Hexadecapole sum rules for the m = 2 state of planar hydrogen, and the bounds that they give

In atomic units and the continuum, H = −½∇² − 1/r in the plane, and ψ is its nodeless state with m = 2, of energy E = −2/25. The operator W = (x + iy)⁴ raises its angular momentum by 4. Let w be the weights of the normalized Wψ on the levels of H, continuum included, and ω their energies above E, in units of 2|E|. From the sums t_k = Σw/ωᵏ, bound X = Σww′/(ω + ω′), this channel's dispersion sum for two such systems; and the weight w₁ of the lowest line. Bounds are rounded outwards. Widths are taken from the printed bounds; other table entries, intermediate steps and diagnostics use unrounded values.

With s = 2r/5, the reduced radial function of Wψ is g = s^(13/2) e⁻ˢ, with the moments ⟨s⁻²⟩ = 1/39, ⟨s⁻¹⟩ = 2/13, ⟨s⟩ = 7, ⟨s²⟩ = 105/2 and ⟨s³⟩ = 420. In its channel, K = (H − E)/(2|E|) acts as K sʲg = [(j + 4)sʲ⁻¹ − ½j(j + 12)sʲ⁻²]g. Its lowest levels are ω₁ = ½(1 − (5/13)²) = 72/169 and ω₂ = ½(1 − (1/3)²) = 4/9, and the continuum starts at ½. Since Kg = 4g/s, t₋₁ = 8/13 and t₋₂ = 16/39.

Inverse powers stay polynomial (Dalgarno–Lewis). Matching from the top power down gives K⁻¹g = (13/40 + s/5)g, K⁻²g = (247/960 + 19s/120 + s²/30)g and K⁻³g = (1313/4608 + 101s/576 + 223s²/5040 + s³/210)g. So t₁ = 13/40 + 7/5 = 69/40, t₂ = ‖K⁻¹g‖²/‖g‖² = 169/1600 + 91/100 + 21/10 = 997/320, and likewise t₃ = 8963/1536, t₄ = 2074189/184320 and t₅ = 98327623/4423680. All sums to t₁₈ take 34 ms in exact arithmetic. They are moments in u = 1/ω, which lies between 0 and 169/72. Gauss's rule with k free nodes matches 2k moments, and Radau's, with one more node fixed, matches 2k + 1. If a function's next derivative keeps one sign, so does the error of either.

For X, the kernel uu′/(u + u′) has negative even derivatives in each variable, so Gauss's rule for w is too high. That for wω, with the kernel u²u′²/(u + u′), is too low. One node each gives 1/(2t₋₁) = 13/16 ≤ X ≤ t₁/2 = 69/80. Two nodes for w are the roots of 41/16 − 79u/24 + u², with 0.3965 at 1.263 and 0.6035 at 2.028. So X ≤ 0.3965²×0.63169 + 2×0.3965×0.6035×0.77848 + 0.6035²×1.0141 ≈ 0.8413. For wω they are 0.2605 at 1.155 and 0.3548 at 1.970.
k | last sum used | lower | upper | width/X
1 | t₁ | 0.812 | 0.863 | 6.1%
2 | t₃ | 0.8400 | 0.8413 | 0.15%
3 | t₅ | 0.840763 | 0.840798 | 0.0042%
4 | t₇ | 0.8407837 | 0.8407850 | 0.00015%
5 | t₉ | 0.840784455 | 0.840784507 | 6.2×10⁻⁶%
The closed-form spectrum gives X = 0.840784 to six digits (uncertified).

Under the weights w, u has mean 69/40 and variance 997/320 − (69/40)² = 7/50. Cantelli's inequality limits the line at u₁ = 169/72 to w₁ ≤ (7/50)/(7/50 + (28/45)²) = 81/305 ≈ 0.2656. Every other state has u ≤ u₂ = 9/4, where u(u − u₂) ≤ 0. So w₁ ≥ (t₂ − u₂t₁)/(u₁(u₁ − u₂)) = (−49/64)/(1183/5184) = −567/169 ≈ −3.356, which says nothing. Higher rungs use the best p(u)² of degree 2k from above, and u(u − u₂)p(u)² from below.
k | last sum used | lower | upper | width/w₁
1 | t₂ | 0 | 0.266 | 579%
2 | t₄ | 0 | 0.128 | 279%
3 | t₆ | 0 | 0.0822 | 179%
4 | t₈ | 0.0139 | 0.0633 | 108%
5 | t₁₀ | 0.0353 | 0.0545 | 42%
6 | t₁₂ | 0.0422 | 0.0501 | 17%
The closed-form spectrum gives w₁ = 0.0459195 to six digits (uncertified).